A band-filling lower bound for the Kondo lattice model on a two-dimensional net with 8-rings and two sites per cell at n = 3/8

Spin-½ electrons move on an infinite two-dimensional lattice with sites A and B in each cell. Each site i also has a localized spin ½, labelled i′. Each cell's bonds, with the far end's cell offset in brackets, are of two types:
  α: A–B
  β: A–A(0,1), B–B(1,1)
Each site has three bonds.

  H = −Σ_bonds t T_ij + Σ_sites J_K S_i·S_i′,

with T_ij = Σ_σ (c†_iσ c_jσ + h.c.), n_i = n_i↑ + n_i↓ and S_i the spin at i. Here t = 1 and J_K = 1. There are n = 3/8 electrons per site, or 3/4 per cell, and e is the ground-state energy per site. How well does Pauli's principle for composite fermions bound e?

Bounds are rounded outwards (lower ones down, upper ones up). Gaps and percentages come from the printed numbers.

All sites are equivalent, so a ground state averaged over lattice symmetries and spin rotations has ⟨n_iσ⟩ = 3/16. Let F_i = (S_i′·σ)c_i, with σ the Pauli matrices, and y = S_i·S_i′. Summed over spin, c†F = 2y and F†F = (3/4)n_i − 2y. The mean anticommutators are 1 for c and 3/4 − 2⟨y⟩ for F, with no cross term, and ⟨y⟩ ≥ −9/32 makes the latter at most 21/16. For any μ and λ, H − (μ − 3λ/4)N is a quadratic form in (c, F), and each level ε of the hopping matrix gives it the block [[ε − μ, 0.25 + λ/2], [0.25 + λ/2, λ]]. Since 0 ≤ A†A ≤ {A, A†} for any sum A of these operators, the matching block of occupations lies between 0 and diag(1, 21/16). Its least energy f is the sum of the negative eigenvalues of that diagonal matrix times the form's block. They solve E² − τE + D = 0, with τ the product's trace and D its determinant. With both spins,
  e ≥ 0.375μ − (9/32)λ + 2 avg f(ε),
where avg is the mean over the levels.

At wave vector k the levels solve ε² + (2 cos k₂ + 2 cos(k₁ + k₂))ε − 1 + 2 cos k₁ + 2 cos(k₁ + 2k₂) = 0. Let w sum the products of t over the walks of j steps from A to each site. By j:
    1: 1 on A(0,−1), B, A(0,1). Σw² = 3.
    2: 3 on A; 1 on B(−1,−1), A(0,−2), B(0,−1), B(0,1), A(0,2), B(1,1). Σw² = 15.
    3: 5 on A(0,−1), B, A(0,1); 1 on B(−2,−2), B(−1,−2), A(−1,−1), B(−1,0), A(0,−3), B(0,−2), B(0,2), A(0,3), B(1,0), A(1,1), B(1,2), B(2,2). Σw² = 87.
    4: 15 on A; 7 on 6 sites; 2 on 4 sites; 1 on 16 sites. Σw² = 551.
    5: 29 on 3 sites; 11 on A(−1,−1), A(1,1); 10 on 4 sites; 9 on 6 sites; 3 on 4 sites; 2 on 4 sites; 1 on 20 sites. Σw² = 3723.
    6: 87 on A; 49 on 4 sites; 47 on A(0,−2), A(0,2); 24 on 4 sites; 13 on 10 sites; 11 on 6 sites; 4 on 4 sites; 3 on 4 sites; 2 on 4 sites; 1 on 24 sites. Σw² = 26451.
The moment M_j = avg ε^j is (−1)^j w at the start, and M_2j = Σw². So M_2 = 3, M_4 = 15, M_6 = 87 and M_8 = 551, and odd ones vanish.

A site's |t| add up to 3, so x = ε/3 lies in [−1, 1], and any polynomial p(x) ≤ f there gives a bound. It suffices that p ≤ 0, p ≤ τ and p² − τp + D ≥ 0, which exact root isolation confirms. The mean of x^j is M_j/3^j.
  μ = −2.7, λ = 0: τ = ε + 2.7, D = −21/256, p = −0.241x² + 0.178x − 0.055, and −1.0125 + 2(−0.055 − 0.241 × 1/3) gives e ≥ −1.2832.
  μ = −2, λ = 0.1: τ = ε + 2.13125, D = 0.13125ε + 0.144375, p = −0.544x⁴ + 0.639x³ − 0.093x² − 0.056x − 0.005, and −249/320 + 2(−0.005 − 0.093 × 1/3 − 0.544 × 5/27) gives e ≥ −1.0517.
For the last, with each entry rounded from its exact value:
ε | τ | D | roots | f | p
−3 | −0.869 | −0.249 | −1.096, 0.227 | −1.096 | −1.225
−2.25 | −0.119 | −0.151 | −0.452, 0.334 | −0.452 | −0.457
−1.5 | 0.631 | −0.053 | −0.074, 0.706 | −0.074 | −0.114
−0.75 | 1.381 | 0.046 | 0.034, 1.347 | 0 | −0.009
0 | 2.131 | 0.144 | 0.070, 2.061 | 0 | −0.005
0.75 | 2.881 | 0.243 | 0.087, 2.794 | 0 | −0.017
1.5 | 3.631 | 0.341 | 0.097, 3.535 | 0 | −0.010
2.25 | 4.381 | 0.440 | 0.103, 4.278 | 0 | −0.002
3 | 5.131 | 0.538 | 0.107, 5.024 | 0 | −0.059

Upper bounds come from trial states. Uncorrelated sites, filled at random so as to minimize just the on-site terms, have energy −0.28125. A Fermi sea among frozen local spins (a net spin of 0.44 per site) gives e ≤ −0.9045. Separate strips holding 5/6 of the bonds, in matrix-product states of bond dimension 120, give e ≤ −0.8783. A gap is the distance from a lower bound to −0.9045, relative to the energy −0.28125 + 0.9045 ≈ 0.6233 gained over the uncorrelated sites.

Higher degrees use longer walks:
highest degree allowed | μ | λ | lower bound | gap | seconds
2 | −2.7 | 0 | −1.2832 | 61% | 0.3
4 | −2 | 0.1 | −1.0517 | 24% | 0.2
6 | −2 | 0.1 | −1.0517 | 24% | 0.2
8 | −2.02 | 0.06 | −1.0180 | 18% | 0.2
12 | −2.02 | 0.04 | −1.0147 | 18% | 0.3
16 | −2.01 | 0.05 | −1.0142 | 18% | 0.4
24 | −2.01 | 0.04 | −1.0140 | 18% | 0.8

Bounding the two parts of H separately gives −0.8950 for the free band (at degree 24) and −9/32 for the on-site term, or −1.1763 together, a gap of 44%. The table's last row closes 60% of that. With λ = 0, which leaves out the identity for F†F, degree 24 gives −1.0445 in place of −1.0140.

Anderson's bound instead spreads one cell of H − μN over equivalent terms of an operator h on the sites A00 A01 B01 A02, numbered from 1, and takes its lowest level over all particle numbers. Sites are named by position, so B10 is site B of cell (1,0). The best weights, at μ = −2.69, round to
  h = −T_23 − 2(T_12 + T_24)/2 + 0.79(S_1·S_1′ + S_4·S_4′)/2 + 0.82 S_2·S_2′ + 0.39 S_3·S_3′ + 1.67(n_1 + n_4)/2 + 2.88 n_2 + 0.83 n_3.
With 0, 1, 2, … electrons the lowest levels are about 0.00, −0.384, −0.382, 0.13, 0.85, 1.87, 3.00, 6.41, 10.76. The proved minimum gives e ≥ [−0.3841 − 2.69 × 0.75]/2 = −1.2008. A separate certificate, not shown, has less rounded coefficients, and its own minimum over all particle numbers gives −1.2002.
Below, n varies, and new upper bounds are from mean-field states.
n | separate parts | degree 24 | cluster | upper bound
1/4 | −0.8163 | −0.7270 | −0.8615 | −0.6444
3/8 | −1.1763 | −1.0140 | −1.2002 | −0.9045
1/2 | −1.5022 | −1.2576 | −1.5287 | −1.1371
3/4 | −1.9915 | −1.5977 | −1.7426 | −1.4416
1 | −2.2761 | −1.7373 | −1.8054 | −1.5568
The cluster never beats the degree-24 bound here.

Result: −1.0140 ≤ e ≤ −0.9045, a gap of 18%. The lower bound comes from band filling at degree 24, by a separate certificate that is not shown.